A biaxial molecular magnet of spin 17/2 in a tilted field: bounds from sums of squares

A giant spin has the anisotropy D S_z² + E′(S_x² − S_y²), with D = −1 and E′ = −0.2, so that z is its easy axis and y its hard one. The Zeeman field is (15, 0, 1.5). On the 18 states of S = 17/2, with [S_x, S_y] = iS_z,
H = −0.2 S_x² + 0.2 S_y² − S_z² − 15 S_x − 1.5 S_z.
Bound the lowest eigenvalue E.

Bounds are rounded outwards (lower ones down, upper ones up). Gaps and percentages come from the printed numbers, unless stated otherwise.

A coherent state along the unit vector n has ⟨S_x²⟩ = 68 n_x² + 4.25, so ⟨H⟩ = −13.6 n_x² + 13.6 n_y² − 68 n_z² − 127.5 n_x − 12.75 n_z − 4.25. At n = (√0.8319, 0, 0.41), E ≤ −148.51. At the unrounded minimum the curvatures of ⟨H⟩/S are 5.811 and 22.85, so harmonic fluctuations would lower its −148.513 by (√22.85 − √5.811)²/4, to −149.917 (uncertified). With m the projection on the unrounded best n, the states m = 15/2 and 13/2 lie 14.3 and 28.7 above m = 17/2, and |⟨17/2|H|13/2⟩| ≈ 6.21. Mixing m ≥ 13/2 gives E ≤ −149.808, m ≥ 9/2 gives E ≤ −150.010 and m ≥ 1/2 gives E ≤ −150.069.

Berezin–Lieb. H is an integral over coherent-state projectors, which resolve the identity, of a function found by S_x → 9.5 n_x and S_x² → 9.5·10 n_x² − 4.75. So E is at least that function's minimum on the sphere. The function is −19 n_x² + 19 n_y² − 95 n_z² − 142.5 n_x − 14.25 n_z + 4.75. Adding 107.35 (n² − 1) and completing squares, E ≥ 4.75 − 107.35 − 71.25²/88.35 − 7.125²/12.35 ≥ −164.18.

Real squares. Adding 1.17 times the Casimir S_x² + S_y² + S_z² = 80.75 gives H + 94.4775 = 0.97 S_x² + 1.37 S_y² + 0.17 S_z² − 15 S_x − 1.5 S_z. Completing each square, E ≥ −94.4775 − 7.5²/0.97 − 0.75²/0.17 ≥ −155.78. Equality would need the sharp values S_x ≈ 7.73, S_y = 0 and S_z ≈ 4.41, against ΔS_y ΔS_z ≥ |⟨S_x⟩|/2 ≈ 3.865.

Complex squares are positive too, and bring in the commutators:
A = 0.93 S_x + 0.74 iS_y − 7.345, A†A = 0.8649 S_x² + 0.5476 S_y² − 13.6617 S_x − 0.6882 S_z + 53.949025,
B = 0.13 S_z − 0.31 iS_y − 0.38, B†B = 0.0961 S_y² + 0.0169 S_z² − 0.0403 S_x − 0.0988 S_z + 0.1444.
With 1.13 times the Casimir,
H + 91.2475 = 0.93 S_x² + 1.33 S_y² + 0.13 S_z² − 15 S_x − 1.5 S_z = A†A/0.93 + B†B/0.13 + r S_y² − 7.345²/0.93 − 0.38²/0.13,
where r = 1.33 − 0.74²/0.93 − 0.31²/0.13 ≈ 0.0020 > 0. So E ≥ −91.2475 − 7.345²/0.93 − 0.38²/0.13 ≥ −150.37.

Diagonalization gives E ≤ −150.07130, which is about 1.56 below the best coherent state's −148.513. Gaps are shares of that 1.56. The ground state's unrounded moments give ⟨A†A/0.93⟩ ≈ 0.19, ⟨B†B/0.13⟩ ≈ 0.099 and ⟨r S_y²⟩ ≈ 0.0040. The harmonic estimate is too high by 9.9%. The best sums of squares of polynomials of degree d in the spin give these bounds, beside the (uncertified) moments of their dual solutions. Each row has its own certificate, which isn't printed, so d = 1 can beat the rounded squares above.
d | operators | E ≥ | gap | ⟨S_x²⟩ | ⟨S_y²⟩ | ⟨S_z²⟩ | ⟨S_x⟩ | ⟨S_z⟩ | time
1 | 4 | −150.35524 | 18% | 62.54 | 1.70 | 16.51 | 7.84 | 2.73 | 30 ms
2 | 9 | −150.07134 | 0.0026% | 62.14 | 2.06 | 16.55 | 7.80 | 2.98 | 80 ms
exact | – | −150.07131 | – | 62.14 | 2.06 | 16.55 | 7.80 | 2.98 | –

For other spins, with the linear terms multiplied by S/8.5, the energy, that scale and each method's gap are below. The row S = 17/2 uses the figures above, and the others unrounded ones.
S | E ≤ | scale | Berezin–Lieb | real squares | d = 1 | d = 2
2 | −9.06 | 0.303 | 1358% | 429% | 116% | ≤0.01%
4 | −34.32 | 0.715 | 998% | 366% | 52% | ≤0.01%
17/2 | −150.07 | 1.56 | 904% | 366% | 18% | 0.0026%
17 | −591.50 | 3.04 | 905% | 384% | 6.8% | ≤0.01%
34 | −2348.81 | 5.91 | 920% | 402% | 2.9% | ≤0.01%